Ising model on the square lattice, with J₁, J₃, J₄, J₅ and J₆

The infinite square lattice consists of the integer points (x, y), with metric R² = x² + y². Each site has a spin σ = ±1, and H = Σ J σᵢσⱼ, counting each pair once, with couplings labelled by symmetry class.

class | R² | example | pairs per site
1 | 1 | (0,0) to (1,0) | 2
3 | 4 | (0,0) to (2,0) | 2
4 | 5 | (0,0) to (2,1) | 4
5 | 8 | (0,0) to (2,2) | 2
6 | 9 | (0,0) to (3,0) | 2

Bound the ground-state energy per site, E₀, for (J₁, J₃, J₄, J₅, J₆) = (−8, 3, 1, −1, 1), (6, 3, −1, −3, 1), (−8, 4, −2, 4, 3) and (8, 1, 1, 8, −9).

With spatial averages C = ⟨σᵢσⱼ⟩, the energy per site is E = 2J₁C₁ + 2J₃C₃ + 4J₄C₄ + 2J₅C₅ + 2J₆C₆. An inequality that holds in every state of a small cluster can be averaged over all the cluster's symmetry images. That makes it a linear constraint on these moments in any configuration, periodic or not. Below, a, b, c, … are the values on a cluster's sites, in order, and brackets give the classes of their pairs. Each step adds a constraint that the last optimum violates, and minimizes E again. The steps were picked from a wider search, with the final certificate known.

For (−8, 3, 1, −1, 1), E = −16C₁ + 6C₃ + 4C₄ − 2C₅ + 2C₆. Term by term, E ≥ −30 at the moments (C₁, C₃, C₄, C₅, C₆) = (1, −1, −1, 1, −1).
On the straight row a (0,0), b (1,0), c (2,0) [ab, bc in class 1; ac in 3], ⟨(a−b+c)²⟩ = 3 − 4C₁ + 2C₃ ≥ 1, as the sum is odd, so L₁ = 1 − 2C₁ + C₃ ≥ 0. It was −2 at the last optimum; now linear programming gives E ≥ −18 at (1, 1, −1, 1, −1).
On the triangle a (0,0), b (1,0), c (2,2) [ab in 1; bc in 4; ac in 5], (b+c−a)² ≥ 1 gives L₂ = 1 − C₁ + C₄ − C₅ ≥ 0. It was −2; now E ≥ −14 at (1, 1, −1, −1, −1).
On (0,0), (1,0), (3,0) [ab in 1; bc in 3; ac in 6], (a−b+c)² ≥ 1 gives L₃ = 1 − C₁ − C₃ + C₆ ≥ 0. It was −2; now E ≥ −38/3 at (1/3, −1/3, −1, −1/3, −1).
On (0,0), (2,0), (1,2) [ab in 3; ac, bc in 4], (a+b+c)² ≥ 1 gives L₄ = 1 + C₃ + 2C₄ ≥ 0. It was −4/3; now E ≥ −34/3 at (1/3, −1/3, −1/3, 1/3, −1).
The certificate is E + 34/3 = (19/3)L₁ + 2L₂ + (4/3)L₃ + L₄ + (2/3)(1 + C₆), in which no term is negative. From above, a search of periodic cells suggests σ = −1 only where x − y ≡ 0, 1, 2 mod 6 (6-site cell). Per cell 4 of 12, 8 of 12, 16 of 24, 4 of 12 and 12 of 12 pairs are antiparallel, which matches the optimum, so E₀ = −34/3.
Relative to the ordering energy (a uniformly random configuration’s energy minus this one’s), 34/3, the gap went 165%, 59%, 24%, 12%, 0, and dropping one constraint reopens it to 112% (L₁), 24% (L₂), 24% (L₃) or 12% (L₄). For general couplings the multipliers are (2J₃ + J₅ − 2J₁ − 2J₄)/3 on L₁, −2J₅ on L₂, (4J₄ + 4J₅ − 2J₁ − 4J₃)/3 on L₃, 2J₄ + J₅ on L₄ and (2J₁ + 4J₃ − 4J₄ − 4J₅ + 6J₆)/3 on (1 + C₆). Varying J₅ alone, the proof holds for −2 ≤ J₅ ≤ −1/2.

For (6, 3, −1, −3, 1), E = 12C₁ + 6C₃ − 4C₄ − 6C₅ + 2C₆. With L₁ to L₄, E ≥ −30 at (−1, −1, 1, 1, −1).
On the sites of L₁, (a+b+c)² ≥ 1 gives L₅ = 1 + 2C₁ + C₃ ≥ 0. It was −2; now E ≥ −18 at (−1, 1, 1, 1, −1).
On the sites of L₂, (a+b−c)² ≥ 1 gives L₆ = 1 + C₁ − C₄ − C₅ ≥ 0. It was −2; now E ≥ −14 at (0, −1, 0, 1, −1).
On the sites of L₃, (a+b+c)² ≥ 1 gives L₇ = 1 + C₁ + C₃ + C₆ ≥ 0. It was −1; now E ≥ −12 at (0, −1, 0, 1, 0).
The certificate is E + 12 = 3L₅ + 4L₆ + 2L₇ + (1 + C₃) + 2(1 − C₅). Take σ = −1 only where x − y ≡ 0, 1 mod 4 (4-site cell). Per cell 4 of 8, 8 of 8, 8 of 16, 0 of 8 and 4 of 8 pairs are antiparallel, which matches the optimum, so E₀ = −12.
Relative to the ordering energy, 12, the gap went 150%, 50%, 17%, 0, and dropping one constraint reopens it to 33% (L₅), 50% (L₆) or 17% (L₇). The simpler choice of σ = −1 only where x + y ≡ 0 mod 2 (2-site √2×√2 cell) has moments (−1, 1, −1, 1, −1), so the certificate's nonzero term is 1 + C₃ = 2, and it lies 2 above the lower bound.

For (−8, 4, −2, 4, 3), E = −16C₁ + 8C₃ − 8C₄ + 8C₅ + 6C₆. With L₁ to L₇, E ≥ −30 at (1/3, −1/3, 1, −1, −1).
On the sites of L₂, (a−b+c)² ≥ 1 gives L₈ = 1 − C₁ − C₄ + C₅ ≥ 0. It was −4/3; now E ≥ −58/3 at (1/3, −1/3, 1, 1/3, −1).
On the sites of L₄, (a+b−c)² ≥ 1 gives L₉ = 1 + C₃ − 2C₄ ≥ 0. It was −4/3, but (1/3, −1/3, 1/3, −1/3, −1) still reaches −58/3.
On a (0,0), b (1,0), c (2,0), d (0,1), e (1,1), f (2,1), g (0,2), k (1,2), l (2,2), add these lines, whose means follow the arrows:
  −(ab + ad + bc + be + cf + de + dg + ef + ek + fl + gk + kl) → −12C₁
  3(ac + ag + cl + gl) + bk + df → 14C₃
  −(af + ak + bg + bl + cd + ck + dl + fg) → −8C₄
  3(al + cg) → 6C₅
  bd + bf + dk + fk − (ae + ce + eg + el) → 0, in a further class 2, with R² = 2
Over 2⁹ states the least sum is −8, so L₁₀ = 4 − 6C₁ + 7C₃ − 4C₄ + 3C₅ ≥ 0. It was −8/3; now E ≥ −142/9 at (1/9, −1/9, −1/9, −1, −1).
On (0,0), (2,0), (0,2) [ab, ac in 3; bc in 5], (a+b+c)² ≥ 1 gives L₁₁ = 1 + 2C₃ + C₅ ≥ 0. It was −2/9; now E ≥ −170/11 at (1/11, −1/11, 1/11, −9/11, −1).
On a (0,−1), b (−2,0), c (0,0), d (1,0), e (2,0), f (−1,2), g (0,2), k (2,2), add:
  −(ac + cd + de + fg) → −4C₁
  −(bc + cg) → −2C₃
  ab + ae → 2C₄
  bg + df + eg → 3C₅
  2ag + bd + fk → 4C₆
  ak − ef → 0, in a further class 8, with R² = 13
Over 2⁸ states the least sum is −5, so L₁₂ = 5 − 4C₁ − 2C₃ + 2C₄ + 3C₅ + 4C₆ ≥ 0. It was −16/11; now E ≥ −734/49 at (3/49, −3/49, 19/49, −27/49, −1).
On a (0,−1), b (2,−1), c (0,0), d (1,0), e (2,0), f (0,1), g (2,1), k (0,2), l (2,2), add:
  −(ac + be + cd + de) − 2(cf + eg + fk + gl) → −12C₁
  3fg + 2kl + ab + af + bg + ce + ck + el → 11C₃
  −2(cg + dk + dl + ef + fl + gk) → −12C₄
  2(cl + ek) + ag + bf → 6C₅
  ak + bl → 2C₆
  df + dg − (ad + bd) → 0, in class 2
Over 2⁹ states the least sum is −9, so L₁₃ = 9 − 12C₁ + 11C₃ − 12C₄ + 6C₅ + 2C₆ ≥ 0. It was −116/49; now E ≥ −41/3 at (1/2, 0, 0, −1/3, −1/2).
The certificate is E + 41/3 = (1/12)L₁ + (3/2)L₃ + (2/3)L₁₀ + (5/6)L₁₂ + (7/12)L₁₃. Take σ = −1 only where 2x − y ≡ 0, 1, 2, 3, 4, 5 mod 12 (12-site cell). Per cell 6 of 24, 12 of 24, 24 of 48, 16 of 24 and 18 of 24 pairs are antiparallel, which matches the optimum, so E₀ = −41/3.
Relative to the ordering energy, 41/3, the gap went 120%, 41%, 41%, 15%, 13%, 9.6%, 0, and dropping one constraint reopens it to 0.029% (L₁), 2.4% (L₃), 0.81% (L₁₀), 12% (L₁₂) or 9.6% (L₁₃). As C₆ = −1/2 − (31/8)L₁ + (25/4)L₃ + 3L₁₀ − (3/4)L₁₂ − (9/8)L₁₃, any configuration within ε of E₀ has −1/2 − (93/2)ε ≤ C₆ ≤ −1/2 + (9/2)ε.

For (8, 1, 1, 8, −9), E = 16C₁ + 2C₃ + 4C₄ + 16C₅ − 18C₆. With L₁ to L₁₃, E ≥ −52 at (−1, 1, −1, −1, 1).
On the sites of L₂, (a+b+c)² ≥ 1 gives L₁₄ = 1 + C₁ + C₄ + C₅ ≥ 0. It was −2; now E ≥ −44 at (−1, 1, 1, −1, 1).
On (0,0), (3,0), (1,2) [ac in 4; bc in 5; ab in 6], (b+c−a)² ≥ 1 gives L₁₅ = 1 − C₄ + C₅ − C₆ ≥ 0. It was −2; now E ≥ −32 at (−1, 1, 0, 0, 1).
On the sites of L₃, (a+b−c)² ≥ 1 gives L₁₆ = 1 + C₁ − C₃ − C₆ ≥ 0. It was −2; now E ≥ −92/3 at (−1/3, −1/3, −1/3, −1/3, 1).
On a (0,0), b (1,0), c (2,0), d (−1,1), e (0,1), f (1,1), g (2,1), k (3,1), l (0,2), m (1,2), o (2,2), add:
  ab + ae + bc + bf + cg + ef + el + fg + fm + go + lm + mo → 12C₁
  ac + al + bm + co + eg + lo → 6C₃
  2(bd + bk + dm + km) + ag + am + bl + bo + ce + cm + eo + gl → 16C₄
  ao + cl → 2C₅
  −4(dg + ek) → −8C₆
  af + cf + fl + fo − (be + bg + em + gm) → 0, in class 2
Over 2¹¹ states the least sum is −12, so L₁₇ = 6 + 6C₁ + 3C₃ + 8C₄ + C₅ − 4C₆ ≥ 0. It was −4; now E ≥ −692/27 at (−13/27, −1/27, −1/27, −13/27, 5/9).
On a (−1,−1), b (0,−1), c (1,−1), d (−1,0), e (1,0), f (2,0), g (−1,1), k (0,1), l (2,1), m (0,2), o (1,2), p (2,2), add:
  4(bc + ce + dg + ef + fl + gk + km + mo) → 32C₁
  2(ac + ag + fp + mp) → 8C₃
  4(ck + eg + em + fk) + 2(ae + ak + ep + kp) + bg + cd + fo + lm → 28C₄
  6(cg + fm) + 2(bl + do) → 16C₅
  −5(bm + co + df + gl) → −20C₆
  4ek − 2(bd + lo) → 0, in class 2
  2(af + am + cp + gp) − 4(bo + dl) → 0, in a further class 7, with R² = 10
Over 2¹² states the least sum is −32, so L₁₈ = 8 + 8C₁ + 2C₃ + 7C₄ + 4C₅ − 5C₆ ≥ 0. It was −8/9; now E ≥ −508/21 at (−11/21, 1/21, 1/21, −11/21, 3/7).
On a (1,−2), b (0,−1), c (1,−1), d (2,−1), e (−1,0), f (0,0), g (1,0), k (2,0), l (3,0), m (−1,1), o (0,1), p (1,1), r (2,1), s (3,1), t (0,2), u (1,2), v (2,2), w (1,3), add:
  2(em + fg + fo + gk + gp + kr + ls + op + pr) + bc + bf + cd + cg + dk + ef + kl + mo + ot + pu + rs + rv + tu + uv → 32C₁
  bd + cp + gu + tv − (eg + gl + mp + ps) − 2(ag + pw) → −4C₃
  3(bp + dp + gt + gv) + 2(fr + ko) + ce + cl + mu + su − (af + ak + bm + ds + et + lv + ow + rw) → 12C₄
  3(ae + al + br + do + fv + kt + mw + sw) + cm + cs + eu + lu → 28C₅
  −2(ap + gw) − 4(bt + dv + ek + fl + mr + os) → −28C₆
  fp + go + gr + kp − (bg + dg + pt + pv) → 0, in class 2
  bl + de + mv + st − (er + fs + km + lo) → 0, in class 7
Over 2¹⁸ states the least sum is −40, so L₁₉ = 10 + 8C₁ − C₃ + 3C₄ + 7C₅ − 7C₆ ≥ 0. It was −16/21; now E ≥ −596/25 at (−11/25, −3/25, 1/25, −7/25, 17/25).
On a cluster of 16 sites, optimized weights (not listed), checked on all 2¹⁶ states, give L₂₀ = 11 + 9C₁ + C₃ + 4C₄ + 7C₅ − 8C₆ ≥ 0. It was −8/25; now E ≥ −164/7 at (1/21, 1/21, −1/3, −11/21, 17/21).
The certificate is E + 164/7 = (30/7)L₁₅ + (1/7)L₁₇ + (1/7)L₁₈ + (1/7)L₁₉ + (10/7)L₂₀. Take σ = −1 only where 10x + 3y ≡ 0, 1, 2, 3, 4, 6, 12, 13, 14, 15, 21, 22, 23, 24, 25 mod 30 (30-site cell). Per cell 26 of 60, 28 of 60, 84 of 120, 48 of 60 and 6 of 60 pairs are antiparallel, and the moments are (2/15, 1/15, −2/5, −3/5, 4/5), so −164/7 ≤ E₀ ≤ −70/3. The gap, (10/7)·(1/15) = 2/21, comes from L₂₀ = 1/15. The search did not close it.
Relative to the ordering energy, 70/3, the gap went 123%, 89%, 37%, 31%, 9.8%, 3.7%, 2.2%, 0.41%, and dropping one constraint widens it to 14% (L₁₅), 0.62% (L₁₇), 0.50% (L₁₈), 0.95% (L₁₉) or 2.2% (L₂₀). The simpler choice of σ = −1 only at (0,0), (1,0), (2,0), (0,1), with periods (3,0), (0,3) (9-site 3×3 cell) has moments (1/9, 1/9, −1/3, −1/3, 1), so the certificate's nonzero terms are L₁₈ = 4/9, L₁₉ = 4/9 and L₂₀ = 4/9, and it lies (1/7)·(4/9) + (1/7)·(4/9) + (10/7)·(4/9) = 16/21 above the lower bound.

The searches whose results were kept took 3 s.